Where Temple's bound loses for ¹Σ⁺, ³Σ⁺ and ³Π in NeC¹⁴⁺ at R = 0.4 bohr

Two electrons move in the continuum around fixed nuclei: Ne and C are a distance R apart, where R = 0.4. In atomic units Ĥ = h₁ + h₂ + 1/r₁₂, with h = −∇²/2 − 10/r_Ne − 6/r_C. Energies omit the nuclear repulsion, 60/0.4 = 150. The point group is C∞v, of whose rotations about the z axis only multiples of 45° are used to sort the states. In each of the sectors ¹Σ⁺ (totally symmetric), ³Σ⁺ and ³Π (transforming like x), the levels are E₀ ≤ E₁ ≤ …, with each multiplet counted once. How is a trial function's residual spread over kinetic energy, and what does weighting it gain?

Bounds are rounded outwards (lower ones and ρ down, upper ones up), and gaps and percentages come from the printed numbers. Gaps, w and w·m are rounded up, and shares of ‖r‖² down.

Certified lower bounds on the levels of h include −65.502 (1σ), −39.773 (2σ), −24.769 (1π), −21.263 (3σ), −16.695 (4σ), −14.645 (2π) and −12.003 (3π). Their sums bound the levels of Ĥ, as the repulsion is positive. Bazley's projection, 1/r₁₂ ≥ (Q r₁₂ Q)⁻¹ with Q spanned by the pairs of 37 orbitals, restores part of it:

sector | some low configurations without repulsion | Bazley's E₀ ≥ | Bazley's E₁ ≥
¹Σ⁺ | (1σ)² −131.004, 1σ 2σ −105.275, 1σ 3σ −86.765 | −125.677 | −102.163
³Σ⁺ | 1σ 2σ −105.275, 1σ 3σ −86.765, 1σ 4σ −82.197 | −102.799 | −84.691
³Π | 1σ 1π −90.271, 1σ 2π −80.147, 1σ 3π −77.505 | −87.848 | −78.500

For a normalized ψ of K symmetrized correlated Gaussians, λ = ⟨Ĥ⟩ is an upper bound and r = (Ĥ − λ)ψ is the residual. If λ < ρ ≤ E₁, then (Ĥ − E₀)(Ĥ − ρ) ≥ 0, which gives Temple's E₀ ≥ λ − ‖r‖²/(ρ − λ). Even with half its kinetic energy, h is certified to stay above −121. So with T the electrons' kinetic energy and any s > 0, Ĥ + c ≥ (T + s)/2 for c = 242 + s/2. Dividing the product by Ĥ + c discounts the residual's short wavelengths, and gives the weighted bound E₀ ≥ λ − μ(ρ + c)/(ρ − λ) for a certified μ ≥ 2⟨r|(T + s)⁻¹|r⟩. Both norms are rounded up far enough to cover the rounding of λ.

Both norms come from m(t) = ⟨r|exp(−tT)|r⟩, in which kinetic energies above about 1/t are damped: ‖r‖² = m(0), and μ must be at least 2∫exp(−st)m(t)dt over t > 0. That integrand is convex, so trapezoids overestimate it, and any μ ≥ Σ w·m will do. The weight w is exp(−st) times the lengths of the intervals beside t, with 2/s for the unbounded one. Each sector's first table has m for several bases, and that sum for the largest, all rounded up. Its second compares some smaller bases' gaps with their error, estimated by the height δ of their λ above the best one.

¹Σ⁺ has ρ = −102.17, s = 50 and c = 267:

t | m, K = 16 | m, K = 64 | m, K = 256 | w | w·m
0 | 1010 | 143 | 38.8 | 1.00×10⁻⁸ | 3.88×10⁻⁷
1×10⁻⁸ | not computed | not computed | 6.85 | 5.00×10⁻⁸ | 3.43×10⁻⁷
5×10⁻⁸ | not computed | not computed | 1.03 | 1.90×10⁻⁷ | 1.96×10⁻⁷
2×10⁻⁷ | not computed | 22.9 | 0.183 | 9.50×10⁻⁷ | 1.74×10⁻⁷
1×10⁻⁶ | not computed | 8.10 | 0.0465 | 4.80×10⁻⁶ | 2.24×10⁻⁷
5×10⁻⁶ | 272 | 2.70 | 0.0193 | 1.90×10⁻⁵ | 3.67×10⁻⁷
2×10⁻⁵ | 99.5 | 0.875 | 0.00889 | 9.50×10⁻⁵ | 8.45×10⁻⁷
0.0001 | 33.6 | 0.240 | 0.00293 | 0.000478 | 1.41×10⁻⁶
0.0005 | 8.40 | 0.0598 | 0.000704 | 0.00186 | 1.31×10⁻⁶
0.002 | 2.04 | 0.0165 | 0.000140 | 0.00860 | 1.21×10⁻⁶
0.01 | 0.311 | 0.00190 | 1.43×10⁻⁵ | 0.0292 | 4.18×10⁻⁷

The sum is at most 6.89×10⁻⁶. With μ = 6.89×10⁻⁶ and λ = −125.0855029 the gap is 6.89×10⁻⁶·164.83/22.9155029 ≤ 0.0000496, against Temple's 38.8/22.9155029 ≤ 1.70. So E₀ ∈ [−125.0855525, −125.0855029].

K | λ | δ | ‖r‖² | μ | Temple gap/δ | weighted gap/δ
4 | −124.067 | 1.02 | 3300 | 1.92 | 148 | 14
8 | −124.892 | 0.194 | 1670 | 0.413 | 379 | 15
16 | −125.054 | 0.0315 | 1010 | 0.0780 | 1401 | 18
32 | −125.0822 | 0.00330 | 398 | 0.00856 | 5264 | 19
64 | −125.08526 | 0.000243 | 143 | 0.000647 | 25681 | 19

³Σ⁺ has ρ = −84.7, s = 50 and c = 267:

t | m, K = 16 | m, K = 64 | m, K = 256 | w | w·m
0 | 1170 | 190 | 36.1 | 5.00×10⁻⁸ | 1.81×10⁻⁶
5×10⁻⁸ | not computed | not computed | 2.64 | 2.00×10⁻⁷ | 5.28×10⁻⁷
2×10⁻⁷ | not computed | not computed | 0.652 | 9.50×10⁻⁷ | 6.20×10⁻⁷
1×10⁻⁶ | not computed | 26.0 | 0.195 | 4.80×10⁻⁶ | 9.36×10⁻⁷
5×10⁻⁶ | not computed | 7.32 | 0.0835 | 1.90×10⁻⁵ | 1.59×10⁻⁶
2×10⁻⁵ | 286 | 2.51 | 0.0385 | 9.50×10⁻⁵ | 3.66×10⁻⁶
0.0001 | 77.6 | 0.699 | 0.0123 | 0.000478 | 5.88×10⁻⁶
0.0005 | 19.6 | 0.170 | 0.00302 | 0.00186 | 5.62×10⁻⁶
0.002 | 4.89 | 0.0462 | 0.000564 | 0.00860 | 4.86×10⁻⁶
0.01 | 0.622 | 0.00619 | 4.29×10⁻⁵ | 0.0292 | 1.26×10⁻⁶

The sum is at most 2.68×10⁻⁵. With μ = 2.68×10⁻⁵ and λ = −102.747992 the gap is 2.68×10⁻⁵·182.3/18.047992 ≤ 0.000271, against Temple's 36.1/18.047992 ≤ 2.01. So E₀ ∈ [−102.748263, −102.747992].

K | λ | δ | ‖r‖² | μ | Temple gap/δ | weighted gap/δ
1 | −92.586 | 10.2 | 3720 | 16.2 | 46 | 37
2 | −98.697 | 4.05 | 3560 | 6.43 | 63 | 21
4 | −101.524 | 1.22 | 2570 | 2.07 | 125 | 18
8 | −102.374 | 0.374 | 1680 | 0.660 | 254 | 18
16 | −102.670 | 0.0780 | 1170 | 0.186 | 835 | 24

³Π has ρ = −78.5, s = 50 and c = 267 (its Gaussians also reach ³Φ, which Bazley's bound puts above −72.395):

t | m, K = 16 | m, K = 64 | m, K = 256 | w | w·m
0 | 617 | 128 | 42.7 | 2.00×10⁻⁷ | 8.54×10⁻⁶
2×10⁻⁷ | not computed | not computed | 1.81 | 1.00×10⁻⁶ | 1.81×10⁻⁶
1×10⁻⁶ | not computed | 15.5 | 0.605 | 4.80×10⁻⁶ | 2.91×10⁻⁶
5×10⁻⁶ | not computed | 6.15 | 0.206 | 1.90×10⁻⁵ | 3.92×10⁻⁶
2×10⁻⁵ | 69.3 | 1.94 | 0.0725 | 9.50×10⁻⁵ | 6.89×10⁻⁶
0.0001 | 25.0 | 0.508 | 0.0229 | 0.000478 | 1.10×10⁻⁵
0.0005 | 9.41 | 0.153 | 0.00687 | 0.00186 | 1.28×10⁻⁵
0.002 | 2.64 | 0.0464 | 0.00213 | 0.00860 | 1.84×10⁻⁵
0.01 | 0.465 | 0.00741 | 0.000330 | 0.0292 | 9.64×10⁻⁶

The sum is at most 7.60×10⁻⁵. With μ = 7.60×10⁻⁵ and λ = −87.78107 the gap is 7.60×10⁻⁵·188.5/9.28107 ≤ 0.00155, against Temple's 42.7/9.28107 ≤ 4.61. So E₀ ∈ [−87.78262, −87.78107].

K | λ | δ | ‖r‖² | μ | Temple gap/δ | weighted gap/δ
1 | −79.571 | 8.21 | 2740 | 12.6 | 312 | 270
2 | −85.385 | 2.40 | 2770 | 3.77 | 168 | 43
4 | −86.953 | 0.828 | 2000 | 1.34 | 286 | 36
8 | −87.571 | 0.210 | 1240 | 0.400 | 651 | 40
16 | −87.741 | 0.0401 | 617 | 0.0848 | 1665 | 43

At most 2.72 m(t) of ‖r‖² can lie at kinetic energies T < 1/t, so the rest lies higher. That share is shown for the largest basis, using a lower bound on its ‖r‖². The table also gives the factors by which the error and the two norms fall as K grows, and the enclosure's width relative to the ionization energy (the ion's ground energy, from a separate trial function, less this level's upper bound: −65.496 + 125.085 = 59.589 for ¹Σ⁺, −65.496 + 102.747 = 37.251 for ³Σ⁺, −65.496 + 87.781 = 22.285 for ³Π).

sector | share of ‖r‖² | K | δ falls by | μ by | ‖r‖² by | width | seconds for the largest basis
¹Σ⁺ | 1 − 2.72·1.03/38.6 ≥ 92% at T > 20000000 | 16 → 64 | 130 | 121 | 7.1 | 0.000083% | 25
³Σ⁺ | 1 − 2.72·2.64/35.9 ≥ 79% at T > 20000000 | 4 → 16 | 16 | 11 | 2.2 | 0.00073% | 24
³Π | 1 − 2.72·1.81/42.5 ≥ 88% at T > 5000000 | 4 → 16 | 21 | 16 | 3.2 | 0.0070% | 36